How much frustration a ferromagnet on a six-coordinated tetragonal net survives, J = (−1, −0.5, J₃)

Spins 1/2 sit on an infinite six-coordinated tetragonal net. Its 3D cell has eight sites (A1 to A8), and A5(1,0,0) is A5 shifted by (1,0,0) cells. Each cell's 24 bonds form three symmetry classes:
class 1, J₁ = −1: A1–A5(1,0,0), A1–A6(−1,2,0), A2–A3(1,0,0), A2–A4(0,−1,0), A3–A8(0,−1,0), A4–A8(1,0,−1), A5–A7(−1,2,−1), A6–A7(1,0,0) (making chains)
class 2, J₂ = −0.5: A1–A2, A1–A2(−1,0,0), A3–A6, A3–A6(0,1,0), A4–A5, A4–A5(0,−1,0), A7–A8, A7–A8(1,0,0) (making chains)
class 3, J₃ > 0: A1–A5, A1–A6(−1,1,0), A2–A3, A2–A4, A3–A8, A4–A8(0,0,−1), A5–A7(−1,1,−1), A6–A7 (making chains)
H = Σ J Sᵢ·Sⱼ counts each bond once, with ħ = 1. Bound J₃*, the largest J₃ at which the fully polarized state is a ground state.

Bounds are rounded outwards (lower ones down, upper ones up), and a tiny safety margin can shift even round values. Gaps and percentages come from the printed bounds.

Let p₁, p₂, p₃ average the singlet projector Π = 1/4 − S·S by class. A cell's energy exceeds the polarized state's by 8p₁ + 4p₂ − 8J₃p₃. Three spins obey aΠ₁₂ + bΠ₂₃ ≥ Π₁₃/(1/a + 1/b) for a, b > 0, like conductances in series. The path A1–A2(−1,0,0)–A1(−1,0,0)–A5 spans a class-3 bond. Sharing each ferromagnetic coupling among that path's symmetry copies gives 1 to its one class-1 bond and 1/4 to each of its two class-2 bonds. So J₃* ≥ 1/(1 + 2 × 4) = 1/9.

To test a magnon, tilt the spins by small angles proportional to u = 1, 0, 0, 0, −1, −1, 1, 0 on A1, A2, A3, A4, A5, A6, A7, A8, changing sign with each step along the first or second axis. A bond's Π is then proportional to (Δu)², and by class Σ(Δu)² is 0, 8 × 1² = 8 and 4 × 2² = 16. So J₃* ≤ (0.5 × 8)/16 = 1/4 = 0.25.

Each of these optimized states lies below the polarized one for J₃ over its entry, by interval arithmetic.
state | J₃* ≤
one magnon, with Bloch phases (106°, 106°, 0°) per cell | 0.152
24 unentangled spins, repeated by (1,1,0) (1,−2,0) (0,0,1), with p₃ = 0.40 | 0.162
two 12-site clusters, repeated by (1,1,0) (1,−2,0) (0,0,1), with p₃ = 0.41 | 0.161
two 12-site clusters joined by three 4-site and four 3-site gates, repeated by (1,1,0) (1,−2,0) (0,0,1), with p₃ = 0.41 | 0.160
A search for compact bound states of two, three or four magnons found none that beats one magnon.

Spread the coefficients of 8p₁ + 4p₂ − 8J₃p₃ over a cluster to make an operator W, perhaps with added terms whose weights cancel over equivalent places. If W ≥ 0, then summing its symmetry copies shows that no state lies below the polarized one, so J₃* ≥ J₃. Here are six of 50 clusters tried with tuned weights, each the best trade-off of bound and simplicity in its size range, except II, picked as a weaker contrast:
I, a square with one of its 16 neighbours: A1, A2, A3, A2(−1,0,0), A4(0,−1,0)
II, a hexagon: A1, A2, A4(0,−1,0), A8(0,−1,−1), A4(−1,−1,0), A2(−1,0,0)
III, a square with four of its 16 neighbours: A1, A2, A4, A5, A2(−1,0,0), A5(0,−1,0), A1(−1,0,0), A4(0,−1,0)
IV, a square with six of its 16 neighbours: A1, A2, A4, A5, A2(−1,0,0), A5(0,−1,0), A3, A7(−1,1,−1), A1(−1,0,0), A4(0,−1,0)
V, a square with eight of its 16 neighbours: A1, A2, A4, A5, A2(0,1,0), A5(1,0,0), A1(1,0,0), A4(0,1,0), A2(−1,0,0), A5(0,−1,0), A1(−1,0,0), A4(0,−1,0)
VI, a square with ten of its 16 neighbours: A1, A2, A4, A5, A2(0,1,0), A5(1,0,0), A1(1,0,0), A4(0,1,0), A2(−1,0,0), A5(0,−1,0), A1(−1,0,0), A4(0,−1,0), A8(1,0,−1), A6(−1,2,0)
The table has the best J₃ at which a search by Newton's method certified each, to 0.001, with the number of free weights in brackets.
cluster | sites | equal weights | tuned weights | added pair terms | added four-site terms | gap relative to 0.152 | seconds
I | 5 | 0.099 | 0.111 (2) | none free | none free | 27% | 0.1
II | 6 | 0.058 | 0.058 (3) | none free | none free | 62% | 0.2
III | 8 | 0.076 | 0.111 (2) | 0.111 (3) | none free | 27% | 0.5
IV | 10 | 0.099 | 0.111 (4) | 0.111 (6) | 0.111 (9) | 27% | 1
V | 12 | 0.111 | 0.111 (5) | 0.117 (11) | not run | 23% | 5
VI | 14 | 0.105 | 0.111 (6) | 0.119 (16) | not run | 22% | 26

At J₃ = 0.11, number the sites of I from 1 to 5 and share out these weights evenly:
Π, class 1, total 8: 0.04 over 2–5; 7.96 over 3–4
Π, class 2, total 4: 2 over 1–2; 2 over 1–4
Π, class 3, total −0.88: −0.88 over 2–3
Interval Cholesky factorization proves W ≥ 0.0043 outside the polarized multiplet, where it vanishes, so J₃* ≥ 0.11. The table's 0.111 comes from a separate certificate at that J₃, with the weights tuned to seven decimals.

The best lower bound is the table's entry for VI with added pair terms, whose certificate isn't printed. So 0.119 ≤ J₃* ≤ 0.152. Cluster VI closes 19% of the distance from 1/9 to 0.152. No state tried beats the single magnon's 0.152, but the bounds leave room for one.